At which order in the interaction does each density-matrix bound fail? SbO⁺, (10e, 8o)

The bond length is set to 1.78 Å. H is the Coulomb Hamiltonian of 10 electrons in the 8 active orbitals of a ¹A₁ CASSCF/def2-SVP (core potential on Sb) solution, with 10 inner orbitals (5 a₁, 1 a₂, 2 b₁, 2 b₂) kept full. The orbitals listed are the canonical Hartree–Fock orbitals of this H. This finite model is defined by its integrals in double precision, and its lower bounds say nothing about the continuum.

Orbitals (C2v labels; main atomic weights):
1 (a₁): mainly s (σ); O 2s 81%, Sb 5p 9%
2 (a₁): σ; Sb 5s 60%, O 2p 28%
3 (a₁): mixed σ; O 2p 49%, Sb 5p 25%
4 (b₁), 5 (b₂): π; O 2p 77%, Sb 5p 22%
6 (b₁), 7 (b₂): π*; Sb 5p 67%, O 2p 21%, non-valence 12%
8 (a₁): σ*; Sb 5p 48%, O 2p 19%, non-valence 18%

The determinant Φ with occupations |22222000⟩ lies at −313.6845 hartree. E is H's lowest singlet eigenvalue, in millihartree (mEh) from there, and −E will be called the correlation energy. Now let F be Φ's Fock operator and H(λ) = F + λ(H − F), with integrals again in double precision. E(λ) is its lowest singlet eigenvalue minus ⟨Φ|H(λ)|Φ⟩. How do the lower bounds on E(λ)/λ² depend on λ?

Energy bounds are rounded outwards (lower ones down, upper ones up). The gaps and percentages that follow come from the printed numbers.

⟨H⟩ is linear in the one- and two-electron density matrices (the moments), so its minimum under conditions that every state obeys is a lower bound, here certified in interval arithmetic. The minimizing moments are called the optimum. With annihilators a, occupations n = a†a and their total N, ⟨B†B⟩ ≥ 0 for any linear combination B of monomials aa (D), a†a† (Q) or a†a (G). For aaa (T1) or a†aa (T2), the three-electron terms cancel in ⟨B†B + BB†⟩ ≥ 0. The moments are spin-invariant, and obey the sum rules ⟨X(N − 10)⟩ = ⟨XS_z⟩ = 0 for X = 1 or a†a.

The orbital energies are −1527, −936, −730, −716, −716, −75, −75, 230 mEh. As λ → 0, E/λ² tends to the MP2 energy. In it, moving electrons i,j → a,b gives −c(x² + y² − xy)/Δ, with the repulsion integrals x = (i,a|j,b) and y = (i,b|j,a), the rise Δ in orbital energies, and c = 1, 2 or 4 orderings of the indices. The largest terms are:
4,5 → 6,7: (4,6|5,7) = −135 and (4,7|5,6) = −14, so −4×(135² + 14² − 135×14)/1282 = −51.6
3,4 → 6,8: (3,6|4,8) = −6 and (3,8|4,6) = −109, so −4×(6² + 109² − 6×109)/1601 = −28.1
3,5 → 7,8: (3,7|5,8) = 6 and (3,8|5,7) = 109, so −4×(6² + 109² − 6×109)/1601 = −28.1
4,4 → 6,6: (4,6|4,6) = 163, so −163²/1282 = −20.7
5,5 → 7,7: (5,7|5,7) = 163, so −163²/1282 = −20.7
3,3 → 8,8: (3,8|3,8) = 118, so −118²/1920 = −7.3
1,4 → 6,8: (1,6|4,8) = 19 and (1,8|4,6) = 63, so −4×(19² + 63² − 19×63)/2398 = −5.2
From unrounded integrals, all terms add up to −190.71 (uncertified).

Bounds on E/λ², from above by the numerically exact full-CI state Ψ, with each gap as a share of that correlation energy. Pauli caps each spin orbital at one electron, and – was not solved.
λ | weight of Φ | upper | D+Pauli | DQ | DG | DQG | DQG+T1 | DQG+T1+T2
1/32 | 0.99988 | −189.246 | −93861 (49497%) | −895 (373%) | −208.28 (10%) | −190.947 (0.90%) | −190.535 (0.68%) | –
1/16 | 0.99952 | −187.851 | −48558 (25749%) | −903 (381%) | −207.24 (10%) | −189.621 (0.94%) | −189.195 (0.72%) | –
1/8 | 0.9981 | −185.2609 | −26065 (13969%) | −918 (396%) | −205.6 (11%) | −187.244 (1.1%) | −186.777 (0.82%) | −185.2704 (0.0051%)
1/4 | 0.9928 | −180.7657 | −14862 (8122%) | −951 (426%) | −203.2 (12%) | −183.41 (1.5%) | −182.83 (1.1%) | −180.8230 (0.032%)
1/2 | 0.9731 | −173.971 | −9142 (5155%) | −1015 (483%) | −201.7 (16%) | −178.60 (2.7%) | −177.65 (2.1%) | −174.282 (0.18%)
1 | 0.895 | −167.597 | −5822 (3374%) | −1088 (549%) | −212.3 (27%) | −178.39 (6.4%) | −175.94 (5.0%) | −169.113 (0.90%)
2 | 0.193 | −205.24 | −3471 (1591%) | −1055 (414%) | −322.3 (57%) | −233.7 (14%) | −228.2 (11%) | −213.83 (4.2%)
−1/2 | 0.9479 | −233.057 | −14228 (6005%) | −812 (248%) | −258.6 (11%) | −242.37 (4.0%) | −241.52 (3.6%) | −234.093 (0.44%)
−1 | 0.426 | −401.20 | −8028 (1901%) | −788 (96%) | −448.7 (12%) | −423.3 (5.5%) | −421.3 (5.0%) | −404.11 (0.73%)
seconds at λ = 1 | – | – | 0.04 | 0.05 | 0.07 | 0.1 | 0.2 | 1.4

If a gap in E goes as λᵖ, then doubling λ multiplies the gap in E/λ² by 2ᵖ⁻².
conditions | λ | p
D+Pauli | 1/32 to 1/16 | 2 + log₂(48370.149/93671.754) = 1.0
DQ | 1/32 to 1/16 | 2 + log₂(715.149/705.754) = 2.0
DG | 1/32 to 1/16 | 2 + log₂(19.389/19.034) = 2.0
DQG | 1/32 to 1/16 | 2 + log₂(1.770/1.701) = 2.1
DQG+T1 | 1/32 to 1/16 | 2 + log₂(1.344/1.289) = 2.1
DQG+T1+T2 | 1/8 to 1/4 | 2 + log₂(0.0573/0.0095) = 4.6
To judge by these couplings: D+Pauli fails already at first order; DQ, DG, DQG and DQG+T1 get the second-order (MP2) term wrong; DQG+T1+T2 has an error that falls much faster than λ².

An eigenvalue is the least value of a condition's mean square over B with coefficients of norm 1. These are uncertified, like the moments below (– if above −10⁻⁵).
λ | 1/8 | 1/4 | 1/2 | 1 | 2 | −1/2 | −1
G at the DQ optimum | −0.070 | −0.25 | −0.76 | −1.6 | −1.9 | −0.53 | −1.0
T1 at the DQG optimum | −0.00003 | −0.00015 | −0.00081 | −0.0052 | −0.073 | −0.00038 | −0.0031
T2 at the DQG optimum | −0.00005 | −0.00022 | −0.0012 | −0.0088 | −0.11 | −0.0017 | −0.019

At λ = 1/4, the DQ optimum violates G, for example on orbitals 4, 5 [π] and 6, 7 [π*]. Take B₁ = a†₇↑a₅↑, B₂ = a†₆↓a₄↓ and B₃ = a†₄↑a₆↑.
rounded mean of | Ψ | DQ
B₁†B₁ = n₅↑(1−n₇↑) = n₅↑ − n₅↑n₇↑ | 0.997 | 0.986
B₂†B₂ = n₄↓(1−n₆↓) = n₄↓ − n₄↓n₆↓ | 0.997 | 0.986
B₃†B₃ = (1−n₄↑)n₆↑ = n₆↑ − n₄↑n₆↑ | 0.003 | 0.014
B₁†B₂ = a†₅↑a₇↑a†₆↓a₄↓ = −a†₅↑a†₆↓a₇↑a₄↓ | −0.002 | 0.000
B₁†B₃ = a†₅↑a₇↑a†₄↑a₆↑ = a†₄↑a†₅↑a₇↑a₆↑ | 0.021 | 0.115
B₂†B₃ = a†₄↓a₆↓a†₄↑a₆↑ = a†₄↑a†₄↓a₆↓a₆↑ | −0.031 | −0.118
For B = B₁ − B₂ − 6B₃, the last column gives ⟨B†B⟩ = 0.986 + 0.986 + 36×0.014 − 2×0.000 − 12×0.115 − 12×0.118 = −0.320, against 1.482 in Ψ.

At λ = 1/4, the DQG optimum violates T1, for example on orbitals 1 [mainly s (σ)], 2 [σ], 3 [mixed σ], 4 [π] and 8 [σ*]. Take B₁ = a₈↑a₄↑a₂↑, B₂ = a₈↑a₄↑a₁↑ and B₃ = a₈↑a₄↑a₃↑ (braces are anticommutators).
rounded mean of | Ψ | DQG
{B₁†, B₁} = n₂↑n₄↑n₈↑ + (1−n₂↑)(1−n₄↑)(1−n₈↑) = 1 − n₂↑ − n₄↑ − n₈↑ + n₂↑n₄↑ + n₂↑n₈↑ + n₄↑n₈↑ | 0.001172 | 0.001180
{B₂†, B₂} = n₁↑n₄↑n₈↑ + (1−n₁↑)(1−n₄↑)(1−n₈↑) | 0.001194 | 0.001173
{B₃†, B₃} = n₃↑n₄↑n₈↑ + (1−n₃↑)(1−n₄↑)(1−n₈↑) | 0.000364 | 0.000303
{B₁†, B₂} = [n₄↑n₈↑ − (1−n₄↑)(1−n₈↑)]a†₂↑a₁↑ = −(1 − n₄↑ − n₈↑)a†₂↑a₁↑ | −0.000154 | −0.000157
{B₁†, B₃} = [n₄↑n₈↑ − (1−n₄↑)(1−n₈↑)]a†₂↑a₃↑ = −(1 − n₄↑ − n₈↑)a†₂↑a₃↑ | 0.000395 | 0.000439
{B₂†, B₃} = [n₄↑n₈↑ − (1−n₄↑)(1−n₈↑)]a†₁↑a₃↑ = −(1 − n₄↑ − n₈↑)a†₁↑a₃↑ | 0.000376 | 0.000396
For B = B₁ + B₂ − 3B₃, the last column gives ⟨B†B + BB†⟩ = 0.001180 + 0.001173 + 9×0.000303 − 2×0.000157 − 6×0.000439 − 6×0.000396 = −0.000244, against 0.000708 in Ψ.

At λ = 1/4, the DQG optimum violates T2, for example on orbitals 2 [σ] and 3 [mixed σ]. Take B₁ = a†₃↓a₃↑a₂↑ and B₂ = a†₂↓a₃↑a₂↑.
rounded mean of | Ψ | DQG
{B₁†, B₁} = n₂↑n₃↑(1−n₃↓) + (1−n₂↑)(1−n₃↑)n₃↓ = n₃↓ + n₂↑n₃↑ − n₂↑n₃↓ − n₃↑n₃↓ | 0.000974 | 0.000958
{B₂†, B₂} = n₂↑(1−n₂↓)n₃↑ + (1−n₂↑)n₂↓(1−n₃↑) | 0.000160 | 0.000146
{B₁†, B₂} = −[n₂↑n₃↑ − (1−n₂↑)(1−n₃↑)]a†₂↓a₃↓ = (1 − n₂↑ − n₃↑)a†₂↓a₃↓ | −0.000384 | −0.000410
In the last column the cross term's size exceeds the Cauchy–Schwarz limit √(0.000958×0.000146) = 0.000374. For B = B₁ + 2B₂, ⟨B†B + BB†⟩ = 0.000958 + 4×0.000146 − 4×0.000410 = −0.000098, against 0.000078 in Ψ.

At λ = 2, the DQ optimum violates G, for example on orbitals 4, 5 [π] and 6, 7 [π*]. Take B₁ = a†₇↑a₅↓ and B₂ = a†₆↑a₄↓.
rounded mean of | Ψ | DQ
B₁†B₁ = n₅↓(1−n₇↑) = n₅↓ − n₅↓n₇↑ | 0.533 | 0.001
B₂†B₂ = n₄↓(1−n₆↑) = n₄↓ − n₄↓n₆↑ | 0.533 | 0.001
B₁†B₂ = a†₅↓a₇↑a†₆↑a₄↓ = −a†₅↓a†₆↑a₇↑a₄↓ | −0.230 | −0.819
In the last column the cross term's size exceeds the Cauchy–Schwarz limit √(0.001×0.001) = 0.001. For B = B₁ + B₂, ⟨B†B⟩ = 0.001 + 0.001 − 2×0.819 = −1.636, against 0.606 in Ψ.

At λ = −1, the DG optimum violates Q, for example on orbitals 4 [π] and 6 [π*]. For B = a†₄↑a†₆↑, B†B = (1−n₄↑)(1−n₆↑) = 1 − n₄↑ − n₆↑ + n₄↑n₆↑ has the rounded mean 0.000 in Ψ, but −0.010 in that optimum.

The DQ gap is 21 times the DG gap with repulsion (λ = 1), and 8.1 times it with attraction (λ = −1).